A lower bound from overlapping impurity models for a 14-site piece of the square lattice in the attractive Hubbard model

The sites, with one orbital each, lie on a square grid:

 1   2       3   4
 5   6   7   8   9  10
11  12          13  14

The 17 nearest-neighbour bonds are 1–2, 3–4, 5–6–7–8–9–10, 11–12, 13–14, 1–5, 2–6, 3–8, 4–9, 5–11, 6–12, 9–13 and 10–14. The Hamiltonian is H = −t Σ hᵢⱼ + U Σ nᵢ↑nᵢ↓, where hᵢⱼ = Σσ (c†ᵢσ cⱼσ + h.c.) hops along a bond. Here t = 1 and U = −3, so energies are in units of t.

We bound E₀, the lowest energy of this finite lattice model with seven electrons, by writing H as small impurity models plus free electrons.

Bounds are rounded outwards (lower ones down, upper ones up, after a tiny safety margin that can shift even round values). Gaps and their percentages come from the printed numbers.

The one-electron levels are ±2.614, ±2.436, ±1.526, ±1, ±0.911, ±0.277 and 0 (twice), so seven free electrons leave an open shell, with one in the orbital at −1. The best determinant found gives −16.998 and a Lanczos vector of spin 1/2 over 364,364 determinants gives E₀ ≤ −18.079. The difference, 1.081, serves as the correlation energy.

Let P be the spin-summed density matrix of free electrons at a temperature τ. For τ = 2, the best of seven tried for single sites, the chemical potential is −2.48 and the occupations, each rounded from its full value, are 1.03, 0.99, 0.76, 0.65, 0.63, 0.50, 0.45 (×2), 0.40, 0.31, 0.30, 0.24, 0.16 and 0.15. In P, site i is tied to just one other orbital, its bath fᵢ ∝ Σ Pᵢⱼcⱼ over j ≠ i. Since −3n↑n↓ = −1.5(n − 1)² − 1.5(n − 1), we take from H, for each site, the two-orbital piece −1.5(nᵢ − 1)² − vΣσ(c†ᵢσfᵢσ + h.c.) + a(nᵢ − 1) + b(Σσ f†ᵢσfᵢσ − 1), with fᵢ normalized. What remains has no interaction, and the lowest energies of all the parts add up to a lower bound, although the fᵢ overlap. A piece's lowest energy is taken over all electron numbers. Below, fᵢ is row i of 100P, rounded and without its smallest entries, for the first of the equivalent sites; v, a and b are tuned; and the slack is the piece's mean in the symmetry-averaged trial state less its bound.

sites | fᵢ ∝ | v | a | b | energy ≥ | slack
1, 11 | 17c₂ + 17c₅ + 4c₆ + 2c₁₁ | 0.61 | 0.54 | 0.24 | −2.2801 | 0.108
2, 12 | 17c₁ + 17c₆ + 4c₅ + 2c₇ + 2c₁₂ | 0.64 | 0.62 | 0.24 | −2.3615 | 0.038
3 | 17c₄ + 17c₈ + 4c₉ + 2c₇ | 0.7 | 0.62 | 0.3 | −2.4209 | 0.127
4 | 17c₃ + 17c₉ + 4c₈ + 2c₁₀ + 2c₁₃ | 0.68 | 0.64 | 0.27 | −2.4154 | 0.142
5 | 17c₁ + 17c₆ + 17c₁₁ + 4c₂ + 4c₁₂ + 2c₇ | 0.72 | 0.54 | 0.36 | −2.4001 | 0.139
6 | 17c₂ + 17c₅ + 17c₇ + 17c₁₂ + 4c₁ + 4c₁₁ + 2c₈ | 0.81 | 0.55 | 0.49 | −2.5401 | 0.166
7 | 17c₆ + 17c₈ + 2c₂ + 2c₃ + 2c₅ + 2c₉ + 2c₁₂ | 0.67 | 0.58 | 0.28 | −2.3639 | 0.249
8 | 17c₃ + 17c₇ + 17c₉ + 4c₄ + 2c₆ + 2c₁₀ + 2c₁₃ | 0.76 | 0.54 | 0.42 | −2.4601 | 0.156
9 | 17c₄ + 17c₈ + 17c₁₀ + 17c₁₃ + 4c₃ + 4c₁₄ + 2c₇ | 0.87 | 0.57 | 0.56 | −2.6449 | 0.110
10, 13 | 17c₉ + 17c₁₄ + 4c₁₃ + 2c₄ + 2c₈ | 0.71 | 0.63 | 0.3 | −2.4416 | 0.075
14 | 17c₁₀ + 17c₁₃ + 4c₉ | 0.72 | 0.63 | 0.32 | −2.4501 | 0.126

The 14 pieces add up to at least −33.8619. H's one-body matrix less theirs has eigenvalues e = −1.7146, −1.5638, −1.0071, −0.9129, −0.9116, −0.9043, −0.8825, −0.8695, −0.8636, −0.8280, −0.7720, −0.6856, −0.5952 and −0.2992, and the remainder is Σ e(n − 1) over those orbitals, plus (U/2)(7 − 14) = 10.5. With 7 electrons Σ e(n − 1) is at least 3.326, so E₀ ≥ 10.5 + 3.326 − 33.8619 = −20.0359. The 14 pieces' slacks add up to 1.657, which is 85% of the 1.9569 between this and the upper bound.

With P unrounded, τ sets how far the baths reach. A piece can also be a bond with its baths (orthogonalized to it and each other), any one-body terms and tuned shares of U. Each bound is found and verified in about 0.4 s for sites and 1.6 s for bonds, and gaps are shares of the correlation energy.

τ | neighbours' share of Σ Pᵢⱼ², i ≠ j | E₀ ≥ from 14 sites | gap | E₀ ≥ from 17 bonds | gap
0.1 | 68% | −20.717 | 244% | −19.582 | 139%
0.2 | 70% | −20.416 | 216% | −19.554 | 136%
0.3 | 73% | −20.205 | 197% | −19.478 | 129%
0.5 | 79% | −20.074 | 185% | −19.315 | 114%
0.7 | 84% | −20.029 | 180% | −19.200 | 104%
1 | 89% | −20.010 | 179% | −19.161 | 100%
2 | 96% | −19.973 | 175% | −19.270 | 110%

Without baths, the bounds and gaps are −24.652 (608%) for sites, −22.256 (386%) for bonds, −20.535 (227%) for triples and −19.879 (167%) for connected sets of four. At best, −19.161 ≤ E₀ ≤ −18.079. At other U, the best of those temperatures give:

U | best determinant | E₀ ≤ | τ | E₀ ≥ from sites | gap | τ | E₀ ≥ from bonds | gap
−0.5 | −14.5748 | −14.6035 | 0.1 | −14.9383 | 1167% | 0.3 | −14.7750 | 598%
−1 | −15.003 | −15.122 | 0.1 | −15.823 | 589% | 0.3 | −15.512 | 328%
−2 | −15.962 | −16.444 | 0.3 | −17.808 | 283% | 0.7 | −17.192 | 155%
−4 | −18.595 | −20.004 | 2 | −22.227 | 158% | 1 | −21.410 | 100%
−8 | −28.476 | −29.643 | 2 | −33.196 | 304% | 2 | −32.365 | 233%